Dicke model of 2 + 10 qubits with a direct dipole coupling

Qubits with Pauli matrices X, Y, Z form groups of N = 2 and 10, and Σₛ sums over group s. They couple to an untruncated mode through q = a + a† and yₛ = ΣₛXᵢ/√Nₛ. In units of a's quantum,
H = a†a + 0.75Σ₁Zᵢ + 2Σ₂Zᵢ + 0.5qy₁ + 0.2qy₂ + 0.25y₂².
Enclose the ground energy E over all spin sectors, and ⟨q²⟩.

Bounds and percentage ranges are rounded outwards (lower ends down, upper ends up), and product states' energies are rounded up. Gaps and percentage errors come from the printed numbers.

With |A|² = A†A, a†a = |a − a†|²/4 + q²/4 − 1/2, so the commuting coordinates x = (q, y₁, y₂) have the potential xᵀKx/4, with K = [1, 1, 0.4; 1, 0, 0; 0.4, 0, 1]. The qubits' splittings are Δ = 1.5, 4. If each group were an oscillator (Holstein–Primakoff), the squared frequencies would be the eigenvalues of diag(1, 1.5, 4)(K + diag(0, 1.5, 4)), so z³ − 23.25z² + 65.11z − 13.56 = 0 and z ≈ 0.226, 2.99, 20.0. The unrounded roots estimate E as (Σ√z − 6.5)/2 − 21.5 ≈ −21.409587. A product state with ⟨X⟩ = 0, 0, and each mode in its best Gaussian state, gives E ≤ −21.2500. Ritz's method on 1023 permutation-symmetric states about it gives E ≤ −21.3888, a gain of C ≈ 0.139.

From below, subtract |A|²/4 for one operator A on each mode and each qubit, as if the ground state were a Gaussian in x.
For a: A = (a − a†) + 0.851q + 0.454y₁ + 0.076y₂. Its commutator leaves (0.851 − 1)/2 = −0.0745.
For a qubit of group 1: A = −icY + 1.309(X − y₁/√2) + (0.502q + 1.227y₁ − 0.007y₂)/√2. Its own X has the weight 1.309 + (1.227 − 1.309)/2 = 1.268, so c = 1.5/1.268 ≈ 1.1830 makes the commutator supply 0.75Z. In the sum over the group, Σ(X − y/√N)² = N − y² and its cross terms cancel, so the group costs 2(c² + 1.309²)/4 ≤ 1.5565.
For a qubit of group 2: A = −icY + 1.978(X − y₂/√10) + (0.153q − 0.012y₁ + 2.214y₂)/√10. Its own X has the weight 1.978 + (2.214 − 1.978)/10 = 2.0016, so c = 4/2.0016 ≈ 1.9984, and the cost is 10(c² + 1.978²)/4 ≤ 19.7653.
Let W's rows be the linear forms in x that end each A. What is left of K is
K + diag(0, 1.309², 1.978²) − WᵀW = [0.000386, −0.000472, 0.000096; −0.000472, 0.001692, 0.000653; 0.000096, 0.000653, 0.004863].
That is positive semidefinite, with the nonzero pivots 3.9e-4, 0.0011, 0.0043, so E ≥ −0.0745 − 1.5565 − 19.7653 = −21.3963.

With more digits, and with parts of W left out:
restriction | lower bound | gap/C | time
no x in the mode's A (adiabatic) | −21.763 | 2.7 | 10 ms
W diagonal | −22.186 | 5.7 | 10 ms
no q in the qubits' A | −21.578 | 1.4 | 10 ms
no y in the mode's A | −21.467 | 0.56 | 10 ms
no restriction | −21.3943 | 0.040 | 10 ms
The oscillator estimate is too low by 10% to 15% of C.

Re-optimized squares give H + 0.05q² ≥ −21.3258 and H − 0.05q² ≥ −21.4813. Subtracting E ≤ −21.3888 and dividing shows 1.26 ≤ ⟨q²⟩ ≤ 1.85 in the ground state, where a's vacuum has 1.

With one thing changed, and C taken afresh in each row:
change | product state's ⟨X⟩ | its energy | oscillator estimate | E | gap/C
mode–qubit couplings × 0.25 | 0, 0 | −21.250000 | −21.270682 | [−21.269546, −21.269528] | 9.2e-4
× 0.5 | 0, 0 | −21.25000 | −21.29215 | [−21.29068, −21.29048] | 0.0049
× 0.75 | 0, 0 | −21.2500 | −21.3331 | [−21.3296, −21.3283] | 0.017
× 1.5 | 0.786, 0.07 | −21.427 | unstable | [−21.712, −21.641] | 0.33
× 2 | 0.945, 0.157 | −22.293 | unstable | [−22.548, −22.373] | 2.2
each N × 4 | 0, 0 | −85.7500 | −85.9096 | [−85.9049, −85.9022] | 0.018
each N × 20 | 0, 0 | −429.75000 | −429.90959 | [−429.90860, −429.90786] | 0.0047